Ground-state bootstrap of an anharmonic well in a magnetic field

A spinless particle of unit mass and charge moves in ℝ², with ħ = 1, in a uniform field B = 4 across the plane. H = ½(p − A)² + V, with A = ½B(−y, x) and
  V = 0.25(x² − 1)² + 2y² + 3x²y².
Bound the ground energy E₀ on both sides.

Bounds, including those on trial energies, are rounded outwards (lower ones down, upper ones up). Widths, growth factors and percentages come from the printed numbers, and keep two significant digits.

Expanded,
  H = 0.5p_x² + 0.5p_y² − 2xp_y + 2yp_x + 0.25x⁴ + 3x²y² + 1.5x² + 4y² + 0.25.
Means are averaged over the symmetries (x, y) → (−x, −y); y → −y with complex conjugation. The equations of motion are
  i[H, x] = p_x + 2y
  i[H, y] = p_y − 2x
  i[H, p_x] = 2p_y − x³ − 6xy² − 3x
  i[H, p_y] = −2p_x − 6x²y − 8y
and stationarity gives
  O = xy: ⟨xp_y⟩ + ⟨yp_x⟩ − 2⟨x²⟩ + 2⟨y²⟩ = 0
  O = xp_x: ⟨p_x²⟩ + 2⟨xp_y⟩ + 2⟨yp_x⟩ − ⟨x⁴⟩ − 6⟨x²y²⟩ − 3⟨x²⟩ = 0
  O = yp_y: ⟨p_y²⟩ − 2⟨xp_y⟩ − 2⟨yp_x⟩ − 6⟨x²y²⟩ − 8⟨y²⟩ = 0
No operator lowers the ground energy, so ⟨O†[H, O]⟩ ≥ 0:
  O = x − iy: −⟨xp_y⟩ + ⟨yp_x⟩ + 2⟨x²⟩ + 2⟨y²⟩ + 1 ≥ 0
  O = p_x + ip_y: −2⟨p_x²⟩ − 2⟨p_y²⟩ + ⟨x³p_y⟩ − 6⟨x²yp_x⟩ + 6⟨xy²p_y⟩ + 3⟨xp_y⟩ − 8⟨yp_x⟩ + 4.5⟨x²⟩ + 3⟨y²⟩ + 5.5 ≥ 0
  O = p_x − ip_y: 2⟨p_x²⟩ + 2⟨p_y²⟩ − ⟨x³p_y⟩ + 6⟨x²yp_x⟩ − 6⟨xy²p_y⟩ − 3⟨xp_y⟩ + 8⟨yp_x⟩ + 4.5⟨x²⟩ + 3⟨y²⟩ + 5.5 ≥ 0
  O = p_x − ix: −⟨p_x²⟩ + 2⟨xp_y⟩ − 2⟨yp_x⟩ − ⟨x⁴⟩ − 6⟨x²y²⟩ − 1.5⟨x²⟩ + 3⟨y²⟩ + 2 ≥ 0
  O = p_y − iy: −⟨p_y²⟩ + 2⟨xp_y⟩ − 2⟨yp_x⟩ − 6⟨x²y²⟩ + 3⟨x²⟩ − 8⟨y²⟩ + 4.5 ≥ 0
Products of x and p are Weyl-ordered.

The lowest Landau level and V ≥ 0 give E₀ ≥ 2. With mixed moments, H equals 2.24 + 3x²y² + Σ v†Gv, where the positive pivots of G's Gaussian elimination show that it is a sum of squares:
  v = (x², 1), G = [0.25, −0.265; −0.265, 0.299], pivots ≈ 0.25, 0.018
    v†Gv = 0.25x⁴ − 0.53x² + 0.299
  v = (p_y, ip_x, iy, x), G = [0.5, −0.436, −1.36, −1; −0.436, 0.5, 1, 0.929; −1.36, 1, 4, 2.63; −1, 0.929, 2.63, 2.03], pivots ≈ 0.50, 0.12, 0.012, 0.0027
    v†Gv = 0.5p_x² + 0.5p_y² − 2xp_y + 2yp_x + 2.03x² + 4y² − 2.289
So E₀ ≥ 2.24.

By themselves, squares O†O with O above weight 2 add nothing, since their leading terms can't cancel. They count in the rows that impose both ⟨O†O⟩ ≥ 0 and ⟨O†[H, O]⟩ ≥ 0. The weights are 1 for x and y and 2 for each momentum. The table has the least and greatest ⟨H⟩ that the constraints allow, for all O up to a weight, from exactly checked semidefinite duals. The width between them is relative to E₀ − min V ≈ 2.63.

constraints | free moments | lower | upper | width | seconds
squares only | 9 | 2.26 | none | — | 0.06
both, weight 2 | 7 | 2.26 | 3.28 | 0.39 | 0.09
both, weight 3 | 15 | 2.6283 | 2.661 | 0.012 | 0.1
both, weight 4 | 24 | 2.629769 | 2.63010 | 1.3×10⁻⁴ | 0.3
both, weight 5 | 39 | 2.62978475 | 2.6297872 | 9.3×10⁻⁷ | 1

A trial state with 46 oscillator states a mode gives E₀ ≤ 2.62978481. With constraints left out at weight 3, each bound's distance from the opposite end of the best interval, [2.62978475, 2.62978481], grows by the factor in brackets:

restriction | lower | upper
momenta appear in no product | 2.606 (×16) | 2.93 (×9.6)
no O above weight 2 mixes variables | 2.557 (×49) | 2.74 (×3.5)
⟨O†[H, O]⟩ ≥ 0 only to weight 2, stationarity kept | 2.26 (×250) | 3.28 (×21)
⟨O†O⟩ only to weight 2 | 2.43 (×130) | 3.09 (×15)

With ⟨H⟩ at most the trial state's energy, the constraints bound other means, beside uncertified values.

mean of | certified at weight 3 | an optimum with squares only
L = xp_y − yp_x | [0.222, 0.242] | 1.48
x² + y² | [0.496, 0.508] | 1.18
x² − y² | [0.233, 0.246] | 0.93
(x² + y²)² | [0.525, 0.536] | not fixed

The trial states (x + iy)ᵐ exp(−(x² + y²)/4v) have energies
  m = 0: 0.25/v + 0.25 + 5.5v + 3.75v² ≤ 2.747 at v = 0.19
  m = 1: 0.5/v − 1.75 + 11v + 11.25v² ≤ 3.373 at v = 0.18
At B = 0, weight 3 and a trial state put the ground energy in [1.7105, 1.7160], so the diamagnetic shift is in [0.91378, 0.91929]. Keeping the zero-field state adds B²⟨x² + y²⟩/8 ≈ 1.313, which is 43% above the shift's upper bound. In other fields, at weight 3:

B | E₀ | ⟨xp_y − yp_x⟩
2 | [1.973, 2.026] | [0.084, 0.165]
6 | [3.467, 3.482] | [0.34, 0.48]
8 | [4.3834, 4.3935] | [0.55, 0.83]